Relaxation of a shock in a biased exclusion process with up to 2 particles a site

A particle hops from a site with a to a neighbour with b at rate u(a)v(b) times 25/26 to the right and 1/26 to the left, where u(1…2) = 3, 4 and v(0…1) = 1, 4. Detailed balance makes minus the generator similar to a symmetric H = Σhᵢ on the infinite chain. Bound Δ, the infimum of its positive spectrum over finite changes to the empty chain, the full chain and the kink that is empty on the left and full on the right.

All bounds are rounded outwards (lower ones down, upper ones up). The percentage width comes from the printed bounds, as does the percentage after “more than”, which is rounded up.

By occupations, minus the generator has these nonzero blocks on one bond:
01 10: [[3,−3], [−75,75]]/26, eigenvalues 0, 3
02 11 20: [[2,−2,0], [−150,156,−6], [0,−50,50]]/13, characteristic polynomial x(169x² − 2704x + 7612), eigenvalues 0, (104 − 6√89)/13, (104 + 6√89)/13
12 21: [[8,−8], [−200,200]]/13, eigenvalues 0, 16
The largest eigenvalue of any block is at most 16. The slowest blocks on two bonds are
001 010 100: [[3,−3,0], [−75,78,−3], [0,−75,75]]/26, eigenvalues 0, 63/26, 93/26
002 011 020 101 110 200: [[4,−4,0,0,0,0], [−300,315,−12,−3,0,0], [0,−100,104,0,−4,0], [0,−75,0,78,−3,0], [0,0,−300,−75,387,−12], [0,0,0,0,−100,100]]/26, eigenvalues 0, 2.90, 3.55, 3.83, 12.5, …
012 021 102 111 120 201 210: [[19,−16,−3,0,0,0,0], [−400,404,0,−4,0,0,0], [−75,0,79,−4,0,0,0], [0,−300,−300,624,−12,−12,0], [0,0,0,−100,116,0,−16], [0,0,0,−100,0,103,−3], [0,0,0,0,−400,−75,475]]/26, eigenvalues 0, 3.05, 3.60, 4.00, 15.9, …
022 112 121 202 211 220: [[2,−2,0,0,0,0], [−150,164,−8,−6,0,0], [0,−200,208,0,−8,0], [0,−50,0,52,−2,0], [0,0,−200,−150,356,−6], [0,0,0,0,−50,50]]/13, eigenvalues 0, 3.65, 3.83, 11.0, 17.2, …
122 212 221: [[8,−8,0], [−200,208,−8], [0,−200,200]]/13, eigenvalues 0, 168/13, 248/13

Upper bounds. A lone particle or hole has the band w(1 − (5/13)cos k), with w = 3 or 16, so Δ ≤ 24/13. A kink's sector has exactly one zero mode, so by min–max the second level of any truncation is at least Δ. The configurations …00122…, …001022…, …002122…, …0010022…, …0011122…, …0022122… give [[19,−3,−16,0,0,0], [−75,82,0,−3,−4,0], [−400,0,420,0,−4,−16], [0,−75,0,82,0,0], [0,−300,−300,0,643,0], [0,0,−400,0,0,420]]/26, whose lowest level is about 0.00220 and whose second is at most 2.61. A droplet, a few particles in the empty chain or holes in the full one, has no zero mode, so its first level counts. It is taken up to translation, at k = 0. Keeping more and more configurations:
sector of | configurations kept | Δ ≤ | seconds, including any abandoned larger truncations
…0022… | 5, 19, 147 | 3.67, 2.34, 1.96 | 0.6
…00122… | 6, 22, 164 | 2.61, 2.13, 1.927 | 0.8
…00200… | 3, 5, 9, 15, 31 | 3.37, 3.36, 3.36, 3.36, 3.36 | 0.04
…002100… | 8, 19, 53, 134, 526 | 3.66, 3.66, 3.66, 3.66, 3.66 | 1
…22022… | 3, 5, 9, 15, 31 | 3.70, 3.69, 3.69, 3.69, 3.69 | 0.05
…220122… | 8, 19, 53, 134, 526 | 3.87, 3.86, 3.86, 3.86, 3.86 | 1

Lower bounds. Let εₘ be the least nonzero level of m consecutive terms with open ends. Terms more than 1 apart commute, so their products are ≥ 0, and ‖h‖ ≤ 16. Squaring the block and adding its translates, as Knabe did, then gives Δ ≥ (mεₘ − 16)/(m − 1), which no length below makes positive. Gosset and Mozgunov's weights j(m + 1 − j) on the terms give (28/27)(ε₆ − 12/7) at m = 6. More flexibly, a semidefinite program makes Σᵢⱼhᵢhⱼ/(m − |i − j|) − γΣhᵢ/m + Y⊗1 − 1⊗Y ≥ 0 on the block, where Y acts on the excited states of m − 1 terms, within each class of strings that they connect. Over all translates Y cancels and only distant products are missing, so H² ≥ γH and Δ ≥ γ.
m | largest matrix | εₘ ≥ | particles in it | Gosset–Mozgunov | unknowns in Y | γ | seconds
2 | 7 | 63/26 | 1 | none | 5 | 1.84615 | 0.03
3 | 19 | 2.184 | 1 | none | – | not run | <0.01
4 | 51 | 2.066 | 1 | none | – | not run | 0.02
5 | 141 | 2.000 | 1 | none | – | not run | 0.06
6 | 393 | 1.960 | 1 | 0.254 | – | not run | 0.5

At m = 2, setting Y = 0 costs under 0.1% of γ.

So 1.84615 ≤ Δ ≤ 24/13, a width of under 0.001% of the upper bound. No kink or droplet has a positive level more than 0.00021% below the lower of the lone particle's and hole's bands.